Free energy of a spin-1 Heisenberg cluster on a ring of 7

Quantum spins a, b, c, d, e, f, g of size 1 have H = ΣJ S·S′ = a·b + a·g + b·c + c·d + d·e + e·f + f·g. With ħ and Boltzmann's constant 1, bound F = −T ln Z at T = 2.

Bounds are rounded outwards (lower ones down, upper ones up), and the gaps between them come from the printed numbers.

There are 3⁷ = 2187 states. With X = S(S + 1) = 2, the means mₙ of Hⁿ over them are m₁ = 0, m₂ = ΣJ²XX′/3 = (7×2²)/3 = 28/3 and, with no triangles, m₃ = −ΣJ³XX′/6 = −(7×2²)/6 = −14/3. Exact integer traces give the next ones as 2072/9, −3290/9, 76832/9, −2064818/81.

Adding angular momenta, b·(a + c) ≥ −3, g·(a + f) ≥ −3, d·(c + e) ≥ −3 and e·f ≥ −2, so H ≥ −11. Parallel spins give the ceiling 7.

Z/2187 is the mean over the spectrum of φ(x) = exp(−(1/2)x), whose derivatives alternate in sign. A Gauss, Radau or Lobatto rule replaces the spectrum by a few weighted nodes with the same first K moments. It fixes none, one or both of those two ends as nodes, and the others are the roots of an orthogonal polynomial. By Hermite's remainder it overestimates Z if it has a node at −11, and otherwise underestimates it.
K = 2: Radau gives (28/391) φ(−11) + (363/391) φ(28/33) ≈ 17.52 + 0.61, so F ≥ −21.176.
   Radau gives (21/25) φ(−4/3) + (4/25) φ(7) ≈ 1.636 + 0.005, so F ≤ −16.371.
K = 3: Lobatto gives (259/8235) φ(−11) + 0.8598 φ(−14/29) + (91/837) φ(7) ≈ 7.696 + 1.095 + 0.003, so F ≥ −19.729.
   Gauss, from the roots of 6x² + 3x − 56, gives 0.45922 φ((−3 − √1353)/12) + 0.5408 φ((−3 + √1353)/12) ≈ 2.4095 + 0.1323, so F ≤ −17.246.
K = 4: Radau, from the roots of 1911x² − 2031x − 15302, gives 0.010635 φ(−11) + 0.5657 φ(−2.348) + 0.4237 φ(3.411) ≈ 2.602 + 1.830 + 0.077, so F ≥ −18.393.
   Radau, from the roots of 111x² + 327x − 674, gives 0.2935 φ(−4.344) + 0.6552 φ(1.398) + (181/3527) φ(7) ≈ 2.576 + 0.326 + 0.002, so F ≤ −17.512.
K = 5: Lobatto, from the roots of 3435x² + 4683x − 23482, gives 0.0052790 φ(−11) + 0.3963 φ(−3.384) + 0.56023 φ(2.020) + 0.038171 φ(7) ≈ 1.292 + 2.152 + 0.204 + 0.001, so F ≥ −17.970.
   Gauss, from the roots of 543x³ + 798x² − 12995x − 4914, gives 0.1507 φ(−5.513) + 0.6098 φ(−0.3718) + 0.2395 φ(4.415) ≈ 2.373 + 0.734 + 0.026, so F ≤ −17.664.
K = 6: Radau, from the roots of x³ − 0.65467x² − 21.674x + 7.9601, gives 0.002420 φ(−11) + 0.2334 φ(−4.525) + 0.5836 φ(0.3655) + 0.1806 φ(4.814) ≈ 0.592 + 2.242 + 0.486 + 0.016, so F ≥ −17.791.
   Radau, from the roots of 5202x³ + 24585x² − 74589x − 149938, gives 0.088448 φ(−6.2786) + 0.5098 φ(−1.503) + 0.3779 φ(3.055) + 0.02384 φ(7) ≈ 2.042 + 1.081 + 0.082 + 0.001, so F ≤ −17.710.

Twenty traces took 2 s. Gaps are relative to −T ln 2187 − F, which is 2.35 at the last row's midpoint, and K = 11 is skipped.
K | F ≥ | F ≤ | gap
6 | −17.791 | −17.710 | 3.4%
7 | −17.747 | −17.726 | 0.89%
8 | −17.7356 | −17.7309 | 0.20%
9 | −17.73299 | −17.73205 | 0.040%
10 | −17.73248 | −17.73229 | 0.0081%
12 | −17.7323561 | −17.7323511 | 0.00021%
13 | −17.73235306 | −17.73235235 | 3.0×10⁻⁵%
For the lower bound at K = 6, the bond-by-bond floor −14 gives −17.861, and the floor −9.58 from a certified diagonalization gives −17.767.

The susceptibility has χT = tr M²e^(−H/T)/Z, with M = ΣSᶻ. The same rules bound that trace, on the spectrum weighted by M², and it is divided by the opposite bound on Z. The mean of M² over all states is ΣX/3 = 14/3, that of M²H is (2/9)ΣJXX′ = 56/9, and higher powers of H give 1316/27, 3892/27, 99316/81, 371084/81. With K = 12:
T | F ≥ | F ≤ | χT ≥ | χT ≤
8 | −62.116 | −62.115 | 3.931 | 3.932
4 | −31.955 | −31.954 | 3.290 | 3.291
2 | −17.733 | −17.732 | 2.296 | 2.297
1 | −11.905 | −11.900 | 1.21 | 1.23
1/2 | −10.30 | −10.00 | 0.27 | 1.32